Ground-state energy in 3 dimensions of matter with the Yukawa repulsion exp(−0.5r)/r

Identical classical particles lie in 3 dimensions at mean density 1, with the pair energy v(r) = exp(−0.5r)/r. Bound e₀, the infimum of the energy per particle e over all periodic configurations, with any cell and any number of particles in it.

Bounds are rounded outwards (lower ones down, upper ones up). Gaps come from the printed bounds.

The potential is a mixture of Gaussians, v = ∫ exp(−τr²) dμ with dμ = exp(−0.0625/τ) dτ/√(πτ). Each is positive and has a positive transform, so it contributes at least the larger of 0 and [(π/τ)^(3/2) − 1]/2. So split v at τ = π into the narrow part s and the wide part w, with ŵ(k) = ∫₀^π (π/τ)^(3/2) exp(−π²k²/τ) dμ. Poisson summation gives
e = b + ½ Σ n s(r) + ½ Σ m ŵ(k),
where n is the mean number of partners at distance r, m ≥ 0 is the Bragg intensity at |k| > 0 (1 for each reciprocal vector of a lattice), and transforms use exp(−2πik·x). Both sums are nonnegative, as in Onsager's argument, so e₀ ≥ b = [ŵ(0) − w(0)]/2 ≈ (49.275364 − 1.539657)/2, which rounds down to 23.867853.

Crystals, with both sums taken over all shells and their tails bounded:
crystal | first two r (n) | ½ Σ n s | first two k (m) | ½ Σ m ŵ | e, at most
bcc | 1.091 (8), 1.26 (6) | 0.026235 | 1.122 (12), 1.587 (6) | 0.028380 | 23.92247
fcc | 1.122 (12), 1.587 (6) | 0.02589 | 1.091 (8), 1.26 (6) | 0.02880 | 23.92255
ideal hcp | 1.122 (12), 1.587 (6) | 0.02589 | 1.029 (1.5), 1.091 (2) | 0.02886 | 23.92261
A15 | 1 (1.5), 1.118 (6) | 0.02756 | 1 (1.5), 1.118 (6) | 0.03034 | 23.92576
simple cubic | 1 (6), 1.414 (12) | 0.03765 | 1 (6), 1.414 (12) | 0.04198 | 23.94749
diamond | 0.866 (4), 1.414 (12) | 0.06986 | 0.866 (4), 1.414 (12) | 0.08007 | 24.01779

The sums can't both be small. For any radial Schwartz function g, Σ n g(r) − Σ m ĝ(k) = ĝ(0) − g(0), so g ≤ s and ĝ ≥ −ŵ give Cohn and Kumar's bound e₀ ≥ b + [ĝ(0) − g(0)]/2. One shell, the same in r and k, satisfies this identity for every cubic in x = πr² times e⁻ˣ if 8x² − 42x + 35 = 0 and n = m = eˣ/((4/3)x − 1). The larger root is x = 4.211, so r = 1.1578 and n = 14.612. A cubic can thus gain at most (14.612/2)(0.0031485 + 0.0034362), which rounds up to 0.0482. With x = πr² and y = πk², the transform takes x, x², x³ times e⁻ˣ to 1.5 − y, 3.75 − 5y + y², 13.125 − 26.25y + 10.5y² − y³ times e⁻ʸ. So
g = (−0.06252 + 0.0261x + 0.04406x² − 0.008265x³) e⁻ˣ has
ĝ = (0.033376875 − 0.02944375y − 0.0427225y² + 0.008265y³) e⁻ʸ.
Interval arithmetic proves both inequalities for this pair, which gains 0.0479484375: e₀ ≥ 23.9158.

Optimized polynomials, verified in the same way. Gaps are relative to the correlation energy, 1.211, by which the upper bound undercuts the 25.133 of uncorrelated particles. The shells (uncertified) are the first with a weight over 0.001 in the relaxed optimum, the cheapest n, m ≥ 0 that obey Poisson's formula to that degree. No configuration need have them.
degree | r (n) | k (m) | lower bound | gap | seconds
3 | 1.158 (14.6) | 1.158 (14.6) | 23.91595 | 0.54% | 0.1
7 | 1.144 (13.5), 1.918 (33.5) | 1.144 (13.5), 1.918 (33.5) | 23.91839 | 0.34% | 0.2
11 | 1.142 (13.4), 1.886 (27.8) | 1.142 (13.4), 1.886 (27.8) | 23.91859 | 0.32% | 0.2
19 | 1.142 (13.4), 1.871 (25) | 1.142 (13.4), 1.871 (25) | 23.91867 | 0.31% | 0.3
31 | 1.142 (13.4), 1.871 (24.9) | 1.142 (13.4), 1.871 (24.9) | 23.91867 | 0.31% | 0.5
So 23.91867 ≤ e₀ ≤ 23.92247.

On the bcc crystal, the slack n (s − g)/2 or m (ŵ + ĝ)/2 of the last g is shared as 26.2% at r = 1.091, 38.0% at r = 1.26, 2.5% at r = 1.782, 5.1% at k = 1.122, 25.3% at k = 1.587, 1.0% at k = 1.944 and 1.9% farther out.

With the g of degree 31, Σ n (s − g) is at most twice the gap of 0.00380 in any configuration at least as good as the best crystal here. For r ≤ 0.9, s − g ≥ 0.013, so a particle averages at most 0.59 partners there, where an ideal gas has 3.1.